Moment hierarchy for the transverse-field Ising antiferromagnet on the line graph of the prismatic pentagonal lattice, J = (1, 1, 1, 1, 1), h = 1.2

Spins 1/2 with Pauli matrices X, Y, Z sit on the infinite line graph of the prismatic pentagonal lattice (a site on each of its bonds, with two sites joined if those bonds meet). Its 2D cell has five sites (A, B1, B2, C1, C2), and C1(−1,1) is C1 shifted by (−1,1) cells. Each cell's twelve bonds form five symmetry classes:
class 1, J₁ = 1: B1–C1(−1,1), B1–C2(0,1), B2–C1, B2–C2 (making chains)
class 2, J₂ = 1: C1–C2, C1–C2(1,0) (making chains)
class 3, J₃ = 1: A–B1, A–B1(−1,0), A–B2, A–B2(−1,0) (making one-dimensional strands)
class 4, J₄ = 1: B1–B2 (making dimers)
class 5, J₅ = 1: A–A(1,0) (making chains)
H = Σ J ZᵢZⱼ − h Σ Xᵢ counts each bond once, with h = 1.2. Bound the ground-state energy per site, e.

Bounds and proved ranges are rounded outwards (lower ends down, upper ends up). Gaps and percentages come from the printed numbers.

Let z₁, z₂, z₃, z₄, z₅ be the means of ⟨ZZ⟩ over each class and x(A), x(B), x(C) those of ⟨X⟩ over each letter's sites. Then e = 0.8 z₁ + 0.4 z₂ + 0.8 z₃ + 0.2 z₄ + 0.2 z₅ − 0.24 x(A) − 0.48 x(B) − 0.48 x(C). A site's X term anticommutes with its half of its bonds, of norm 3 at an A site, 2.5 at a B site and 2 at a C site. Their squares add, so e ≥ −(1/5)√(1.2² + 3²) − (2/5)√(1.2² + 2.5²) − (2/5)√(1.2² + 2²) ≥ −2.6885.

Any state bounds e from above. These repeat a unit along the given cell vectors, perhaps with commuting or disjoint gates on top, so that interval arithmetic can evaluate them on the infinite lattice.
optimized unit | repeated by | e ≤
five unentangled spins | (1,0) (0,1) | −1.328 + 10⁻⁶
five spins with 12 commuting gates exp(−iθSᶻSᶻ), one a bond, in local axes | (1,0) (0,1) | −1.4786
one 15-site cluster | (3,0) (1,−1) | −1.4373
one 15-site cluster joined by three 4-site gates | (2,−1) (1,1) | −1.5012

The matrix ⟨P†Q⟩ over any list of operators is positive semidefinite in every state. A ground state averaged over symmetries keeps its energy, so entries can be equated under translations and 4 point operations, and many vanish or coincide by spin symmetries and time reversal. Optimizing over the remaining entries, or moments, is a semidefinite program, whose dual certificate is verified in interval arithmetic. Lists are centred on A, B1 and C1, with 1 included, and reach is the sum of an operator's sites' distances from the centre, in bonds. For example, with A, B1, A(1,0), B2 as sites 0 to 3, the matrix's real part includes
P \ Q | Z₀ | Z₁ | Z₂ | Z₃ | iY₀
Z₀ | 1 | z₃ | z₅ | z₃ | x(A)
Z₁ | z₃ | 1 | z₃ | z₄ | 0
Z₂ | z₅ | z₃ | 1 | z₃ | 0
Z₃ | z₃ | z₄ | z₃ | 1 | 0
iY₀ | x(A) | 0 | 0 | 0 | 1

rung | operators added (how many at each centre) | moments | e ≥ | relative gap to −1.5012 | seconds
1 | X, Y, Z to reach 1 (21+18+15); H's own bond strings to reach 1 (6+5+4) | 69 | −1.5811 | 5.3% | <0.1
2 | X, Y, Z to reach 2 (63+54+45); H's own bond strings to reach 3 (26+21+16) | 399 | −1.5536 | 3.5% | 0.1
3 | other Pauli strings on bonds to reach 2 (96+72+48) | 1291 | −1.5238 | 1.5% | 0.7
4 | X, Y, Z to reach 3 (123+111+93); H's own bond strings to reach 4 (38+32+26); other Pauli strings on bonds to reach 3 (208+168+128) | 4089 | −1.5179 | 1.1% | 17

Starting from rung 3's −1.5238, each group of operators is either dropped or extended by one shell, and the extensions' gains were used to choose rung 4:
operators | e ≥ if dropped | next reach (how many) | moments | e ≥ if extended
X, Y, Z | −1.5472 | 3 (123+111+93) | 2057 | −1.5205
H's own bond strings | −1.5277 | 4 (38+32+26) | 1484 | −1.5237
other Pauli strings on bonds | −1.5536 | 3 (208+168+128) | 3011 | −1.5195
Dropping other Pauli strings on bonds costs most, 0.0298 or 132% of that rung's gap. Of the extensions that were run, that of other Pauli strings on bonds gains most, 0.0043 or 19% of that rung's gap.

Rung 4 raises the −2.6885 found by hand to −1.5179, with a separate certificate that isn't printed. So −1.5179 ≤ e ≤ −1.5012, which is 0.1732 to 0.1899 below the unentangled state's −1.328. Diagonalizing 15 sites with periods (2,−1) (1,1) gives an uncertified −1.5133. Minimizing and maximizing a mean under rung 3 and e ≤ −1.5012 bounds it too.
symmetry-averaged mean | rung 4, uncertified | best trial state | proved range
z₁ | −0.248 | −0.223 | −0.400 to −0.118
z₂ | −0.242 | −0.234 | −0.535 to 0.021
z₃ | −0.186 | −0.177 | not run
z₄ | −0.201 | −0.168 | not run
z₅ | −0.206 | −0.170 | not run
x(A) | 0.816 | 0.844 | not run
x(B) | 0.825 | 0.851 | not run
x(C) | 0.835 | 0.852 | 0.667 to 0.929
ZZ on A–C2 (2 steps) | 0.043 | not run | −0.194 to 0.281
ZZ on A–C1 (2 steps) | 0.072 | not run | −0.189 to 0.376
ZZ on A–B1(0,−1) (3 steps) | −0.050 | not run | −0.505 to 0.426
ZZ on A–C1(0,1) (3 steps) | −0.038 | not run | not run
ZZ on A–A(0,1) (4 steps) | 0.017 | not run | not run

At other values of h, rung 3 and a state with commuting gates, its repeating unit and angles chosen afresh for each row, give these bounds, beside some of the rung's uncertified means:
h | e ≥ | e ≤ | relative gap | x(A) | x(B) | x(C) | ZZ on A–C2
0.45 | −0.9845 | −0.9465 | 4.0% | 0.45 | 0.52 | 0.68 | 0.11
0.7 | −1.1427 | −1.0738 | 6.4% | 0.63 | 0.67 | 0.73 | 0.09
0.95 | −1.3249 | −1.2621 | 5.0% | 0.74 | 0.76 | 0.78 | 0.07
1.45 | −1.7344 | −1.7013 | 1.9% | 0.85 | 0.86 | 0.87 | 0.04
1.7 | −1.9534 | −1.9287 | 1.3% | 0.88 | 0.89 | 0.89 | 0.03
2.2 | −2.4082 | −2.3934 | 0.62% | 0.92 | 0.93 | 0.93 | 0.02